One electron on the bare nuclei of C₄H₆S (SMILES C=CC(=C)S)

The 11 nuclei of C₄H₆S are fixed by this idealized Z-matrix, in bohr and degrees:
C1
C2 C1 2.55
C3 C2 2.75 C1 128
C4 C3 2.55 C2 120 C1 165
S5 C3 3.3 C2 122 C1 −15
H6 C1 2.05 C2 123 C3 0
H7 C1 2.05 C2 120 C3 180
H8 C2 2.05 C1 117 H6 180
H9 C4 2.05 C3 122 C2 0
H10 C4 2.05 C3 122 C2 180
H11 S5 2.55 C3 99 C2 −25
One nonrelativistic electron in ℝ³ has H = −½Δ − Σ Zᵢ/rᵢ in atomic units. We enclose the deepest levels of this ion, C₄H₆S⁴⁵⁺.

Bounds are rounded outwards (lower ones down, upper ones up). Percentages come from the printed numbers.

Near a nucleus Z, the other 10 attract by Φ + U₁ + U₂ + …, where the multipole Uₗ has the angular mean square (Mₗrˡ)²/(2l+1), so M₁ is the field. Its 1s level should be near e = −Z²/2 − Φ. Distances are shown rounded, but all sums use them unrounded.
S5: Φ = 6/6.15 + 6/5.30 + 6/3.3 + 6/5.03 + 1/5.59 + 1/8.19 + 1/7.08 + 1/6.97 + 1/5.32 + 1/2.55 ≈ 6.285, so e ≈ −134.285. The fields, 0.55 from C3, 0.24 from C4, 0.21 from C2, 0.16 from C1 and 6 more, combine to M₁ = 1.15; M₂ = 0.222 and M₃ = 0.066.

Cutting space into disjoint balls and their exterior, with Neumann conditions, lowers every level. For a nucleus alone in a ball of radius d, the slopes of hydrogen's regular s and p solutions at Zd give floors, in units of Z²: S (d = 1) has its first two levels above −0.501×256 and −0.126×256; C (d = 0.7) has no level under −0.522×36; H (d = 0.6) has no level under −2.557. In S5's ball the others attract by at most Σ Z/(distance − 1) ≈ 6/5.15 + 6/4.30 + 6/2.3 + 6/4.03 + 1/4.59 + 1/7.19 + 1/6.08 + 1/5.97 + 1/4.32 + 1/1.55, which rounds up to 8.3. The exterior's potential is harmonic, so it is lowest on some ball's surface. For each ball, here are that attraction, the floors under its first two levels, and the floor under the potential on its surface.
ball | others | first | second | surface
C1 | 10.9 | −29.7 | – | −19.5
C2 | 13.2 | −32.0 | – | −21.8
C3 | 15.4 | −34.2 | – | −24.0
C4 | 11.6 | −30.4 | – | −20.2
S5 | 8.3 | −136.6 | −40.6 | −24.3
H11 (the worst H) | 14.2 | −16.8 | – | −15.9
So at most one level lies under ρ = −40.6, set by S5's second level, and the ground energy is at least −136.6, against −1058 for the united atom. The balls tried give no ρ a full hartree above the 1s levels of C, so those aren't enclosed.

With that count, Temple's lower bound lies about σ²/(−40.6 − e) under the energy of a trial function with variance σ². A plain 1s has σ² ≈ M₁²/Z² + 9M₂²/2Z⁴ + 45M₃²/Z⁶. The factor 1 + Σ Uₗ(1/(lZ²) + r/((l+1)Z)), over l ≤ L, cancels those multipoles and gains about 9M₁²/4Z⁴ + 15M₂²/2Z⁶ + 525M₃²/8Z⁸.
S5: σ² ≈ 1.15²/256 + 0.222²/14564 + 0.066²/372827 ≈ 0.0052, and with every remainder bounded it is at most 0.0052, costing 0.0052/93.7 = 5.5×10⁻⁵. Polarizing gains 4.5×10⁻⁵ + 2.2×10⁻⁸ + 6.7×10⁻¹¹, and leaves σ² ≤ 3.7×10⁻⁶, 2.8×10⁻⁸, 1.5×10⁻⁸ for L = 1, 2, 3.

Temple's and Ritz's bounds take 0.1 s of interval arithmetic. The table has the level's enclosure without polarization, its widths before rounding as L grows, and the best enclosure.
level | near | L=0 | widths at L=1, 2, 3 | best | width/Φ
1 | S5 | [−134.285201, −134.285145] | 4×10⁻⁸, 3×10⁻¹⁰, 1×10⁻¹⁰ | [−134.285190203, −134.285190202] | 2×10⁻⁸%

To more digits S5's e is in [−134.2851452, −134.2851451], so level 1 lies between 4.50×10⁻⁵ and 4.52×10⁻⁵ below it. The balls' −136.6 was 1.7% too low.